Bound states of a network with two attractive vertices and four leads

The wires are AB, AL, BC, HJ, IK of length 1; BD, CF, DE, GH, HI, KM of length 2; DG, KL of length 3. Half-infinite leads start at A, C, F and L. A continuous ψ has the energy ∫ψ′² + Σαψ(vertex)², with α = −2 at I; α = −1 at F; α = 0 at A, C, D, E, H, J, L and M; α = 1 at B, G and K. Count the levels λ = −κ² below the continuum, and bound them.

Bounds on λ and κ are rounded outwards (lower ones down, upper ones up), and for the supersolution κ coth κℓ is rounded down and κ/sinh κℓ up. Percentages and factors come from the printed bounds, and are rounded up.

For given vertex values, named after the vertices, the least energy is approached with ψ linear on the wires and nearly constant on the leads:

2A² + 7B²/2 + 3C²/2 + 4D²/3 + E²/2 − F²/2 + 11G²/6 + 2H² − I²/2 + J² + 17K²/6 + 4L²/3 + M²/2 − 2AB − 2AL − 2BC − BD − CF − DE − 2DG/3 − GH − HI − 2HJ − 2IK − 2KL/3 − KM
= (1/2)(E − D)² − (1/2)(F + C)² + 2(C − B/2)² + (J − H)² + (1/2)(M − K)² + 2(A − B/2 − L/2)² + (5/2)(B − D/5 − L/5)² + (11/15)(D − 5G/11 − 3L/22)² + (37/22)(G − 11H/37 − L/37)² + (63/74)(H − 37I/63 − L/63)² − (50/63)(I + 63K/50 + L/100)² + (539/150)(K − 97L/1078)² + (743/1078)L².

With two negative squares, there are exactly two negative levels.

Cutting every wire at its midpoint lowers all levels, and forcing ψ = 0 at a vertex's neighbours raises the lowest. Either way, each attractive vertex is left at the centre of a star, whose κ solves one equation.

vertex | cut star | pinned star
F | κ[1 + tanh(κ)] = 1, κ ≤ 0.64 | κ[1 + coth(2κ)] = 1, κ ≥ 0.398
I | κ[tanh(κ/2) + tanh(κ)] = 2, κ ≤ 1.362 | κ[coth(κ) + coth(2κ)] = 2, κ ≥ 0.742

So −1.86 ≤ λ₁ ≤ −0.550.

For given vertex values, the least energy plus κ²∫ψ² is a quadratic form. Its matrix Q has the diagonal α + κ×(leads) + Σκ coth κℓ and the off-diagonals −κ/sinh κℓ. At κ = 0.92, (κ coth κℓ, κ/sinh κℓ) is (1.267, 0.872) for ℓ = 1; (0.967, 0.300) for ℓ = 2; (0.927, 0.117) for ℓ = 3. Rounded down and applied to (1, 1, 1, 1, 1, 1, 1, 7, 50, 5, 11, 1, 4), Q gives

A: 3.454×1 − 0.872×(1 + 1) = 1.71
B: 4.501×1 − 0.872×(1 + 1) − 0.300×1 = 2.457
C: 3.154×1 − 0.872×1 − 0.300×1 = 1.982
D: 2.861×1 − 0.300×(1 + 1) − 0.117×1 = 2.144
E: 0.967×1 − 0.300×1 = 0.667
F: 0.887×1 − 0.300×1 = 0.587
G: 2.894×1 − 0.117×1 − 0.300×7 = 0.677
H: 3.201×7 − 0.300×(1 + 50) − 0.872×5 = 2.747
I: 0.234×50 − 0.300×7 − 0.872×11 = 0.008
J: 1.267×5 − 0.872×7 = 0.231
K: 4.161×11 − 0.872×50 − 0.117×1 − 0.300×4 = 0.854
L: 3.114×1 − 0.872×1 − 0.117×11 = 0.955
M: 0.967×4 − 0.300×11 = 0.568

Such a positive vector with no negative row (a supersolution) makes Q positive semidefinite, so λ₁ ≥ −0.8464. In general Q has one negative pivot for each level below −κ². Take the pivots from A to M.

At κ = 0.913 they are 3.44, 4.27, 2.96, 2.82, 0.929, 0.844, 2.88, 3.16, 0.196, 0.986, 0.118, 2.74, 0.158, and at 0.912 the negative one is M's −0.24, so −0.8336 ≤ λ₁ ≤ −0.8317.
At κ = 0.465 they are 2.61, 3.42, 1.90, 1.74, 0.528, 0.0015, 2.11, 2.25, −0.376, 0.750, 5.40, 1.27, 0.601, and at 0.464 the negative ones are F's −0.00024 and I's −0.38, so −0.21623 ≤ λ₂ ≤ −0.21529.

Against those upper bounds, κ² of the deepest cut stars overstates the binding energies by at most a factor of 2.3 and 91%, and the supersolution, with κ set just above the numerical ground state's, overstates the first by at most 1.8%.